Can one electron bind four equal nuclei as a centred triangle? Bounding the critical charge with a few certificates

An electron moves around these fixed nuclei, whose positions in bohr are R times these (x, y, z):
  1: charge 1 at (0, 0, 0)
  2: charge 1 at (1, 0, 0)
  3: charge 1 at (−0.5, 0.87, 0)
  4: charge 1 at (−0.5, −0.87, 0)
E(R) is the ground-state energy. In atomic units, without the constant repulsion between the nuclei, H = −∇²/2 + V, where V is the sum over the nuclei of −(charge)/(distance from the nucleus). Write Δ for ∇².

The nuclei repel with an energy C/R, where C, the sum of their inverse distances at R = 1, is just over 4.721. If every nucleus has charge Z ≤ 2 instead, and all distances are divided by Z, the total energy is Z²(E(R) + ZC/R). An atom and bare nuclei far apart have −Z²/2. So the shape is bound only if
  ZC < −R(E(R) + 1/2).
Variational calculations with many Gaussians find the right side largest near R = 3, where E ≈ −1.5166 makes it 3.050 (computed). So the condition can be met up to about Z = 0.646. The task is to prove, without a basis set, that the right side is at most K = 3.14 for every R up to 10.

A few values of R are enough. With lengths in units of R, R²H is the kinetic energy plus R times a fixed potential, so R²E(R) is a minimum of linear functions of R. It is therefore concave, and lies above its chords. It is 0 at R = 0. The claim is that it lies above the parabola −R²/2 − KR. If a proved bound E ≥ e puts it above by a margin
  m = R²(1/2 + e) + KR,
call √(2m) that point's radius. The chord between two points R₁ < R₂ stays above the parabola if R₂ − R₁ is at most the sum of their radii, since the tangent from each point touches the parabola one radius away. So it is enough to cover the range from 0 to 10 with intervals of these radii, the last of them centred at 10 or beyond.

The local energy of φ = exp(−S) is
  W = Hφ/φ = V + ΔS/2 − |∇S|²/2.
For any state ψ, integration by parts gives ⟨ψ|H − W|ψ⟩ = ∫|∇ψ − ψ∇φ/φ|²/2 ≥ 0, so E ≥ inf W (Barta's inequality). Here S must be finite inside the region. It may have cusps, but no kink across a surface, which would add a delta function to W. “Proved” means that W ≥ the bound was verified for all configurations by interval arithmetic on boxes, with 1/r as a coordinate far away, and with each pole bounded through its coefficient. Proved bounds on E, and their radii, are rounded down.

Terms that are alike share a coefficient, and are written as sums:
  Σ is over all the nuclei
  Σ_A is over nucleus 1
  Σ_B is over nuclei 2, 3 and 4
  Σ_K is over the pairs (1, 2), (1, 3) and (1, 4), 1.0R apart
Inside a sum, a is the electron's distance from the first nucleus and b from the second. So |∇a| = 1 and Δa = 2/a, and c = ∇a·∇b is the cosine of the angle between the directions to the two nuclei. Also r² = x² + y² + z².

Each new term in S comes from a scan of simple ones, with constants sized from the charges and the variational calculation at that R. Every candidate in turn is added, with all the coefficients roughly optimized, and one is picked by how much of the gap to the computed E it closes, with a penalty for its length. The other candidates shown are sampled afterwards, favouring those that gain, but leaving out any that beat it or nearly tie.

Round 1. Try R = 1. There E ≈ −3.13 (computed), which would allow a radius of 1.0. With only the terms Σ_A(a) and Σ_B(a), S loses too much of the margin. Try about 35 candidates for another term, including these:
  term | best bound | radius
  ln(Σ(exp(−0.8a))) | −3.28 | 0.85
  ln(0.5 Σ_A(exp(−2a)) + Σ_B(exp(−2a))) | −3.30 | 0.82
  ln(Σ(1/(2 + a)⁴)) | −3.37 | 0.73
  ln(2 Σ_A(exp(−2a)) + Σ_B(exp(−2a))) | −3.21 | 0.93
Keep ln(2 Σ_A(exp(−2a)) + Σ_B(exp(−2a))).
With S = 0.23 Σ_A(a) + 0.34 Σ_B(a) − 0.47 ln(2 Σ_A(exp(−2a)) + Σ_B(exp(−2a))), E ≥ −3.22 is proved.
So m = 1²(1/2 − 3.22) + 3.14×1 ≈ 0.420, and the radius is at least 0.91, which reaches from 0.09 to 1.91. That leaves a hole between 0 and 0.09.

Round 2. Try R = 0.05, inside the hole. There E ≈ −7.77 (computed), which would allow a radius of 0.53.
With S = −0.6 Σ_A(a) + 0.2 Σ_B(a) − 2 ln(2 Σ_A(exp(−2a)) + Σ_B(exp(−2a))), E ≥ −9 is proved.
So m = 0.05²(1/2 − 9) + 3.14×0.05 ≈ 0.136, and the radius is at least 0.52, which reaches from 0 to 0.57. The intervals now reach R = 1.91.

Round 3. Step beyond the intervals by about the last radius, and try R = 2.4. There E ≈ −1.763 (computed), which would allow a radius of 0.72. The terms so far give at best −1.986 (computed), which loses too much of the margin. Try about 90 candidates for another term, including these:
  term | best bound | radius
  ln(2 Σ_A(exp(−a)) + Σ_B(exp(−a))) | −1.803 | 0.25
  Σ_K(ln(5 + (a − b)²)) | −1.937 | none
  Σ_K(ab/(a + b)) | −1.942 | none
  ln(2 Σ_A(exp(−0.5a)) + Σ_B(exp(−0.5a))) | −1.819 | none
Keep ln(2 Σ_A(exp(−a)) + Σ_B(exp(−a))). That is still too low, so try about 80 candidates for another term, including these:
  term | best bound | radius
  ln(Σ(1/(0.5 + a)²)) | −1.801 | 0.29
  Σ_B(ln(3 + a)) | −1.797 | 0.36
  ln(Σ(exp(−a))) | −1.787 | 0.50
Keep ln(Σ(exp(−a))).
With S = −0.01 Σ_A(a) + 0.164 Σ_B(a) + 0.06 ln(2 Σ_A(exp(−2a)) + Σ_B(exp(−2a))) − 1.73 ln(2 Σ_A(exp(−a)) + Σ_B(exp(−a))) + 0.5 ln(Σ(exp(−a))), E ≥ −1.79 is proved.
So m = 2.4²(1/2 − 1.79) + 3.14×2.4 ≈ 0.1056, and the radius is at least 0.45, which reaches from 1.95 to 2.85. That leaves a hole between 1.91 and 1.95.

Round 4. Try R = 1.93, inside the hole. There E ≈ −2.044 (computed), which would allow a radius of 0.79.
With S = −0.1 Σ_A(a) + 0.19 Σ_B(a) + 0.04 ln(2 Σ_A(exp(−2a)) + Σ_B(exp(−2a))) − 1.95 ln(2 Σ_A(exp(−a)) + Σ_B(exp(−a))) + 0.6 ln(Σ(exp(−a))), E ≥ −2.072 is proved.
So m = 1.93²(1/2 − 2.072) + 3.14×1.93 ≈ 0.2047, and the radius is at least 0.63, which reaches from 1.3 to 2.56. The intervals now reach R = 2.85.

Round 5. Step beyond the intervals by about the last radius, and try R = 3.4. There E ≈ −1.396 (computed), which would allow a radius of 0.80. The terms so far give at best −1.428 (computed), which loses too much of the margin. Try about 80 candidates for another term, including these:
  term | best bound | radius
  Σ_K(1/(a + b)) | −1.423 | 0.11
  Σ_K(ab/(a + b)) | −1.416 | 0.42
  Σ_A(1/(5 + a²)) | −1.413 | 0.49
  Σ_K((a − b)²) | −1.419 | 0.32
Keep Σ_A(1/(5 + a²)). That is still too low, so try about 55 candidates for another term, including these:
  term | best bound | radius
  Σ_B(1/(0.5 + a²)) | −1.4116 | 0.53
  Σ_K(ln(0.5 + (a − b)²)) | −1.4109 | 0.54
  Σ_K(ln(a + b)) | −1.4129 | 0.50
  Σ_K(1/(a² + b²)) | −1.4130 | 0.49
Keep Σ_K(ln(0.5 + (a − b)²)).
With S = 0.022 Σ_A(a) + 0.145 Σ_B(a) + 0.117 ln(2 Σ_A(exp(−2a)) + Σ_B(exp(−2a))) − 1.77 ln(2 Σ_A(exp(−a)) + Σ_B(exp(−a))) + 0.53 ln(Σ(exp(−a))) + 0.7 Σ_A(1/(5 + a²)) − 0.005 Σ_K(ln(0.5 + (a − b)²)), E ≥ −1.412 is proved.
So m = 3.4²(1/2 − 1.412) + 3.14×3.4 ≈ 0.133, and the radius is at least 0.51, which reaches from 2.89 to 3.91. That leaves a hole between 2.85 and 2.89.

Round 6. Try R = 2.87, inside the hole. There E ≈ −1.562 (computed), which would allow a radius of 0.73.
With S = 0.003 Σ_A(a) + 0.163 Σ_B(a) + 0.09 ln(2 Σ_A(exp(−2a)) + Σ_B(exp(−2a))) − 1.78 ln(2 Σ_A(exp(−a)) + Σ_B(exp(−a))) + 0.55 ln(Σ(exp(−a))) + 0.6 Σ_A(1/(5 + a²)) − 0.003 Σ_K(ln(0.5 + (a − b)²)), E ≥ −1.579 is proved.
So m = 2.87²(1/2 − 1.579) + 3.14×2.87 ≈ 0.124, and the radius is at least 0.49, which reaches from 2.38 to 3.36. The intervals now reach R = 3.91.

Round 7. Step beyond the intervals by about the last radius, and try R = 4.3. There E ≈ −1.204 (computed), which would allow a radius of 0.98. The terms so far give at best −1.2225 (computed), which loses too much of the margin. Try about 60 candidates for another term, including these:
  term | best bound | radius
  Σ_K(ln(5 + (a − b)²)) | −1.2187 | 0.65
  (x³ − 3xy²)/(5 + r²)² | −1.2206 | 0.60
  ln(Σ(1/(5 + a)⁴)) | −1.2201 | 0.61
Keep Σ_K(ln(5 + (a − b)²)). That is still too low, so try about 70 candidates for another term, including these:
  term | best bound | radius
  (x³ − 3xy²)/(5 + r²)³ | −1.2184 | 0.66
  ln(Σ(1/(5 + a)²)) | −1.2184 | 0.66
  Σ_K((a − b)³) | −1.2170 | 0.70
  Σ_K(1/(a + b)) | −1.2160 | 0.73
Keep Σ_K(1/(a + b)).
With S = 0.127 Σ_A(a) + 0.064 Σ_B(a) + 0.09 ln(2 Σ_A(exp(−2a)) + Σ_B(exp(−2a))) − 1.52 ln(2 Σ_A(exp(−a)) + Σ_B(exp(−a))) + 0.3 ln(Σ(exp(−a))) + 0.5 Σ_A(1/(5 + a²)) − 0.005 Σ_K(ln(0.5 + (a − b)²)) + 0.1 Σ_K(ln(5 + (a − b)²)) + 0.26 Σ_K(1/(a + b)), E ≥ −1.217 is proved.
So m = 4.3²(1/2 − 1.217) + 3.14×4.3 ≈ 0.2447, and the radius is at least 0.69, which reaches from 3.61 to 4.99. The intervals now reach R = 4.99.

Round 8. Step beyond the intervals by about the last radius, and try R = 5.6. There E ≈ −1.036 (computed), which would allow a radius of 1.2.
With S = 0.127 Σ_A(a) + 0.02 Σ_B(a) + 0.07 ln(2 Σ_A(exp(−2a)) + Σ_B(exp(−2a))) − 1.4 ln(2 Σ_A(exp(−a)) + Σ_B(exp(−a))) + 0.2 ln(Σ(exp(−a))) + 0.2 Σ_A(1/(5 + a²)) − 0.005 Σ_K(ln(0.5 + (a − b)²)) + 0.15 Σ_K(ln(5 + (a − b)²)) + 0.5 Σ_K(1/(a + b)), E ≥ −1.047 is proved.
So m = 5.6²(1/2 − 1.047) + 3.14×5.6 ≈ 0.430, and the radius is at least 0.92, which reaches from 4.68 to 6.52. The intervals now reach R = 6.52.

Round 9. Step beyond the intervals by about the last radius, and try R = 7.3. There E ≈ −0.9103 (computed), which would allow a radius of 1.5.
With S = 0.095 Σ_A(a) + 0.007 Σ_B(a) + 0.08 ln(2 Σ_A(exp(−2a)) + Σ_B(exp(−2a))) − 1.4 ln(2 Σ_A(exp(−a)) + Σ_B(exp(−a))) + 0.2 ln(Σ(exp(−a))) + 0.06 Σ_A(1/(5 + a²)) − 0.006 Σ_K(ln(0.5 + (a − b)²)) + 0.14 Σ_K(ln(5 + (a − b)²)) + 0.6 Σ_K(1/(a + b)), E ≥ −0.9146 is proved.
So m = 7.3²(1/2 − 0.9146) + 3.14×7.3 ≈ 0.828, and the radius is at least 1.28, which reaches from 6.02 to 8.58. The intervals now reach R = 8.58.

Round 10. The end of the range needs a certificate of its own, so try R = 10. There E ≈ −0.7993 (computed), which would allow a radius of 1.7.
With S = 0.06 Σ_A(a) + 0.004 Σ_B(a) + 0.038 ln(2 Σ_A(exp(−2a)) + Σ_B(exp(−2a))) − 1.2 ln(2 Σ_A(exp(−a)) + Σ_B(exp(−a))) + 0.1 ln(Σ(exp(−a))) + 0.03 Σ_A(1/(5 + a²)) + 0.1 Σ_K(ln(5 + (a − b)²)) + 0.8 Σ_K(1/(a + b)), E ≥ −0.802 is proved.
So m = 10²(1/2 − 0.802) + 3.14×10 ≈ 1.20, and the radius is at least 1.54, which reaches from 8.46 to 11.54. The intervals now reach R = 11.54.

These 10 certificates prove E(R) ≥ −1/2 − 3.14/R for all R ≤ 10. So at none of those sizes can one electron bind this shape if 0.666 ≤ Z ≤ 2, where the lower end is just over K/C. In particular, H₄³⁺ is not bound in this shape at any of these sizes.